An electron in a tetragonal nanocrystal with 16 facets

In nm, the crystal is cut out by x ≤ 4, x + y ≤ 6 and x + 2z ≤ 11, with their images under all sign changes and the exchange of x and y. Bound the lowest eigenvalue λ of the continuum −∇² with hard walls, and the confinement energy 38.1λ/m meV for an effective mass of m = 0.1 electron masses.

Bounds are rounded outwards (lower ones down, upper ones up). Gaps, percentages and energies in meV come from the printed bounds.

facet | copies | corners | area | distance from (0, 0, 0) | copies×area/distance
x = 4 | 4 | (4, −2, −7/2), (4, 2, −7/2), (4, 2, 7/2), (4, −2, 7/2) | 28 | 4 | 28
x + y = 6 | 4 | (4, 2, −7/2), (3, 3, −4), (2, 4, −7/2), (2, 4, 7/2), (3, 3, 4), (4, 2, 7/2) | 15√2 | 3√2 | 20
x + 2z = 11 | 8 | (3, −3, 4), (4, −2, 7/2), (4, 2, 7/2), (3, 3, 4), (0, 0, 11/2) | 7√5 | 11√5/5 | 280/11

The volume is 448/3 + 120 + 616/3 = 1424/3, and a ball of that volume has a lower level (Faber–Krahn), so λ ≥ 0.4214. A trial state that is constant on scaled copies of the surface gives λ ≤ π²Σ(area/distance)/(3×volume) ≈ π²×73.455/(3×474.67), at most 0.5092.

The section at height z or −z has the area S = 56 for 0 ≤ z ≤ 7/2, −28 + 80z − 16z² for 7/2 ≤ z ≤ 4 and 484 − 176z + 16z² for 4 ≤ z ≤ 11/2. By Faber–Krahn in the plane it costs at least V = (2.4048255…)²π/S, so the lowest level of −f″ + Vf is a lower bound. With each slab's least V, integrate −f″ + Vf = 0.419f downwards from f(11/2) = 0:

down to z | largest S | V ≥ | −f′/f
5.25 | 1.000 | 18.1 | 5.38
5 | 4.000 | 4.54 | 2.82
4.75 | 9.000 | 2.01 | 1.91
4.5 | 16.00 | 1.13 | 1.42
4.25 | 25.00 | 0.726 | 1.10
4 | 36.00 | 0.504 | 0.882
3.75 | 47.00 | 0.386 | 0.716
3.5 | 56.00 | 0.324 | 0.587
3.25 | 56.00 | 0.324 | 0.491
3 | 56.00 | 0.324 | 0.416
2.75 | 56.00 | 0.324 | 0.355
2.5 | 56.00 | 0.324 | 0.304
2.25 | 56.00 | 0.324 | 0.261
2 | 56.00 | 0.324 | 0.222
1.75 | 56.00 | 0.324 | 0.188
1.5 | 56.00 | 0.324 | 0.157
1.25 | 56.00 | 0.324 | 0.128
1 | 56.00 | 0.324 | 0.101
0.75 | 56.00 | 0.324 | 0.075
0.5 | 56.00 | 0.324 | 0.051
0.25 | 56.00 | 0.324 | 0.026
0 | 56.00 | 0.324 | 0.0026

With no node and f still growing at the middle, λ ≥ 0.419. Among states even under x → −x, y → −y and z → −z, Liu's Crouzeix–Raviart bound (10194 faces) puts the first two levels above 0.427 and 1.18. Given the second, Lehmann–Goerisch turns each Ritz upper bound into a lower one, here with polynomials on 84 tetrahedra:

degree | functions | lower | upper | gap/upper | time
2 | 109 | 0.4454 | 0.4554 | 2.2% | 20 ms
3 | 369 | 0.44896 | 0.44937 | 0.091% | 40 ms
4 | 878 | 0.449100 | 0.449181 | 0.018% | 0.1 s
6 | 2979 | 0.449133 | 0.449145 | 0.0027% | 0.6 s

With 0.449133 ≤ λ ≤ 0.449145, the energy is 171.119 to 171.125 meV, of which Faber–Krahn proves 94% and the slices 93%. The lowest level that is odd under x → −x lies in [0.96592, 0.96620], by the same method, so it is 196.89 to 197.01 meV higher. The lowest level that is odd under z → −z lies in [0.80427, 0.80447], by the same method, so it is 135.30 to 135.39 meV higher.